Six particles with a Coulomb-plus-linear potential: the lowest level of each permutation symmetry

Six particles of equal mass move in the three-dimensional continuum at zero total momentum, with H = Σpᵢ²/2m + Σv(rᵢⱼ) over 15 pairs and v(r) = r − 0.5/r. Units are ħ = m = 1. Functions of their positions are sorted by Young diagrams, from the symmetric [6] to the antisymmetric [1,1,1,1,1,1]. Bound the bottom E of the spectrum for each diagram. Which orderings follow?

Bounds and ranges are rounded outwards (lower ends down, upper ends up); error margins can move even an exact value by one in its last digit. Gaps come from the printed numbers.

Pairs. At zero total momentum H is the sum over pairs of ap² + v with a = 2/6 (Hall–Post), so an even pair is above that operator's lowest even level, and an odd pair above its lowest odd one. These are at least 0.939 and 1.943. On average, even pairs outnumber odd ones by the diagram's content, Σ(column − row).
Stars. H is also half the sum, over each choice of a central particle, of the others moving independently around it in ap² + v with a = 1/5 (Lévy-Leblond). They must fill its levels as if each column of the diagram were one kind of fermion. Let Fₙ be the sum of the lowest n states; labels such as 1p count the levels within a partial wave. A column of length n then contributes [(6 − n)Fₙ + nFₙ₋₁]/2. The lowest states are at or above 0.514 (1s), 1.497 (1p ×3) and 1.854 (2s).
diagram | content | even, odd pairs | pairs: E ≥
[6] | 15 | 15, 0 | 14.08
[5,1] | 9 | 12, 3 | 17.09
[4,2] | 5 | 10, 5 | 19.10
[4,1,1] | 3 | 9, 6 | 20.10
[3,3] | 3 | 9, 6 | 20.10
[3,2,1] | 0 | 7.5, 7.5 | 21.61
[3,1,1,1] | −3 | 6, 9 | 23.12
[2,2,2] | −3 | 6, 9 | 23.12
[2,2,1,1] | −5 | 5, 10 | 24.12
[2,1,1,1,1] | −9 | 3, 12 | 26.13
[1,1,1,1,1,1] | −15 | 0, 15 | 29.14
Stars beat pairs for none of these; for [1,1,1,1,1,1] they give 3 F₅ ≥ 20.57.

Upper bounds come from one determinant for each column, a product that has exactly that symmetry because the columns fill nested sets of oscillator orbitals, the lowest being exp(−r²/2s), filled in the order x, y, z, xx, xy, xz, yy, …. With Q quanta, their internal kinetic energy is (Q + 7.5)/2s, and their potential energy is a sum of Talmi integrals Iₖ, the means of v in the densities r²ᵏ exp(−r²/2s). As v is concave in r², any tangent α + λr² lies above it, and that solvable problem bounds E from the same side (envelope theory). The gap to the best lower bound is relative to the trial state's kinetic energy.
diagram | Q | ⟨V⟩ | s | E ≤ | envelope: E ≤ | gap
[6] | 0 | 15I₀ | 0.311 | 14.68 | 18.76 | 5.0%
[5,1] | 1 | 12I₀ + 3I₁ | 0.347 | 17.81 | 21.63 | 5.9%
[4,2] | 2 | (39/4)I₀ + (9/2)I₁ + (3/4)I₂ | 0.378 | 20.67 | 24.28 | 12%
[4,1,1] | 2 | 9I₀ + 6I₁ | 0.378 | 20.81 | 24.28 | 5.7%
[3,3] | 3 | (33/4)I₀ + (9/2)I₁ + (9/4)I₂ | 0.405 | 23.29 | 26.78 | 25%
[3,2,1] | 3 | 7I₀ + 7I₁ + I₂ | 0.406 | 23.53 | 26.78 | 15%
[3,1,1,1] | 3 | 6I₀ + 9I₁ | 0.407 | 23.73 | 26.78 | 4.7%
[2,2,2] | 4 | 5I₀ + 8I₁ + 2I₂ | 0.431 | 26.18 | 29.14 | 23%
[2,2,1,1] | 4 | (17/4)I₀ + (19/2)I₁ + (5/4)I₂ | 0.431 | 26.33 | 29.14 | 17%
[2,1,1,1,1] | 5 | (23/8)I₀ + (95/8)I₁ − (19/8)I₂ + (21/8)I₃ | 0.454 | 28.61 | 31.39 | 18%
[1,1,1,1,1,1] | 7 | (29/2)I₁ − 5I₂ + (11/2)I₃ | 0.493 | 33.27 | 35.64 | 28%

What follows. The bounds order 43 of the 55 pairs of diagrams, through chains of these steps: [6] is below [5,1]; [5,1] is below [4,2], [4,1,1] and [3,3]; [4,2] and [4,1,1] are below [3,2,1], [3,1,1,1] and [2,2,2]; [3,3], [3,2,1] and [3,1,1,1] are below [2,2,1,1] and [2,1,1,1,1]; [2,2,2], [2,2,1,1] and [2,1,1,1,1] are below [1,1,1,1,1,1]. The step from [6] to [5,1] costs between 2.4 and 3.8.